Lower bounds from spin-reflection positivity for biphenylene in the Pariser–Parr–Pople model

The molecule is C₁₂H₈, with the SMILES C1=CC=C2C(=C1)C1=CC=CC=C21. Its 12 carbons, numbered in that order, have one π orbital each, and the 14 bonds are 1–2–3–4–5–6, 7–8–9–10–11–12, 1–6, 4–12, 5–7 and 7–12. The Hamiltonian is H = −t Σ hᵢⱼ + U Σ nᵢ↑nᵢ↓ + Σ Vᵢⱼ(nᵢ − 1)(nⱼ − 1), where hᵢⱼ = Σσ (c†ᵢσ cⱼσ + h.c.) hops along a bond. Here t = 2.4 eV and U = 11.13 eV. The geometry is idealized as flat, with bonds of 1.4 Å and regular rings. The last sum has each pair of atoms once. At r Å apart, Vᵢⱼ is the Mataga–Nishimoto form U/(1 + Ur/14.4) rounded to 0.01 eV, which at the shortest distances gives 5.35 eV at 1.40 Å, 4.40 eV at 1.98 Å and 3.87 eV at 2.425 Å.

E(M) is the lowest energy of this finite lattice model with 12 π electrons and Sᶻ = M, that is, with total spin at least M. We certify these energies and the spin gap.

Bounds are rounded outwards (lower ones down, upper ones up), unless marked ≈. Differences and percentages come from the printed numbers, and errors marked < are rounded up.

Atoms 1, 3, 5, 8, 10 and 12 form one sublattice, against six in the other, and we start from half the difference, M = 0. Exchange particles and holes for the down spins, with a sign on one sublattice. A state becomes a 924×924 matrix W, indexed by the occupations a of six up electrons and b of six down holes. H acts as L(W) = TW + WT + D∘W, where T is the spinless hopping, ∘ multiplies entries, and D(a, b) = ½Σᵢⱼ Vᵢⱼ(aᵢ − bᵢ)(aⱼ − bⱼ) with Vᵢᵢ = 11.13 eV. Moving one electron from atom 1 to 2 costs D = 11.13 − 5.35 = 5.78 eV. The matrix V has no eigenvalue below 4.39 eV, so the cross term −a·Vb is minus a Gram matrix.

Replacing a Hermitian W by |W| can't raise that term and changes no other, so some lowest state has W₀ ⪰ 0 (Lieb). If W ≻ 0 and L(W) ⪰ eW, then E(0) tr(W₀W) = tr(W₀L(W)) ≥ e tr(W₀W). This matrix form of Barta's bound needs only 924×924 factorizations for 853,776 amplitudes. The Hückel levels are ±6.0770, ±4.3247, ±3.2335, ±2.9928, ±2.1105 and ±1.0681 eV. W = 1 has L(W) = 2T, so the lowest six give e ≈ 2×(−19.8066) = −39.6132 eV. The best determinant found gives −21.87256 eV and a converged Lanczos vector −24.55570 eV. Errors below are measured from the latter, as shares of the correlation energy between the two, 2.68314 eV.

The matrix exp(−βT) is a projected spin-density-wave state, and multiplying its entries by exp(−gD), a Jastrow factor, keeps it positive (β and g are in 1/eV). With tr W² = 1 and δ = 10⁻⁷ added to the diagonal, the largest e and the Rayleigh quotient bracket E(0) (a dash is below −100):

β | g = 0 | g = 0.02 | g = 0.05 | g = 0.07 | g = 0.1
0.15 | [−29.0, −17.9] | [−29.7, −16.8] | [−30.7, −15.2] | [−31.4, −14.0] | [−32.3, −12.3]
0.3 | [−94, −22.3] | [−35, −22.3] | [−26.8, −21.6] | [−27.5, −20.8] | [−28.6, −19.2]
0.4 | [–, −22.7] | [−71, −23.2] | [−26.2, −23.2] | [−26.3, −22.7] | [−27.4, −21.6]
0.7 | [–, −22.0] | [–, −23.2] | [−45, −24.17] | [−32.9, −24.34] | [−30.9, −23.95]
1.5 | [–, −21.4] | [–, −22.6] | [−94, −23.86] | [−77, −24.22] | [−60, −24.15]
3 | [–, −21.3] | [–, −22.6] | [–, −23.80] | [–, −24.17] | [–, −24.11]

The best lower bound here, at β = 0.4 and g = 0.05, errs by 61%, and the best upper bound, at β = 0.7 and g = 0.07, by 8.0%. Lanczos vectors grown from W = 1 needn't be positive, so δ is tuned for their lower bounds.

steps | least eigenvalue of W | δ | E(0) ≥ | error | E(0) ≤ | error
4 | −0.04 | 0.1 | −31.77 | 269% | −19.302 | 196%
8 | −0.01 | 0.1 | −27.78 | 120% | −23.922 | 24%
12 | −0.002 | 0.1 | −29.84 | 197% | −24.521 | 1.3%
16 | −3×10⁻⁴ | 0.003 | −27.34 | 104% | −24.5542 | 0.056%
24 | −3×10⁻⁵ | 10⁻⁴ | −24.68 | 4.6% | −24.55570 | <0.0004%
32 | −10⁻⁶ | 10⁻⁵ | −24.571 | 0.57% | −24.55570 | <0.0004%

After 78 Lanczos steps, W's eigenvalues begin 0.861, 0.256, 0.189, 0.144 and 0.137, and two of the 924 are below 10⁻⁷. With δ = 10⁻⁹ it proves −24.55572 ≤ E(0) ≤ −24.55570 eV, in 7.0 s. Other sectors go the same way.

M | size of W | free electrons | E(M) ≥ | E(M) ≤ | E(M) − E(M − 1)
0 | 924 | −39.6132 | −24.5558 | −24.5557 | –
1 | 792 | −37.4770 | −22.9947 | −22.9946 | [1.5610, 1.5612]
2 | 495 | −33.2560 | −20.0811 | −20.0810 | [2.9135, 2.9137]
3 | 220 | −27.2704 | −16.5327 | −16.5326 | [3.5483, 3.5485]
4 | 66 | −20.8034 | −12.2007 | −12.2006 | [4.3319, 4.3321]
5 | 12 | −12.1540 | −7.3887 | −7.3886 | [4.8119, 4.8121]
6 | 1 | 0.0000 | 0.0000 | 0.0000 | [7.3886, 7.3887]

So the ground state is a singlet, and the lowest state of higher spin is 1.5610 to 1.5612 eV above it, against 2.1362 eV for free electrons.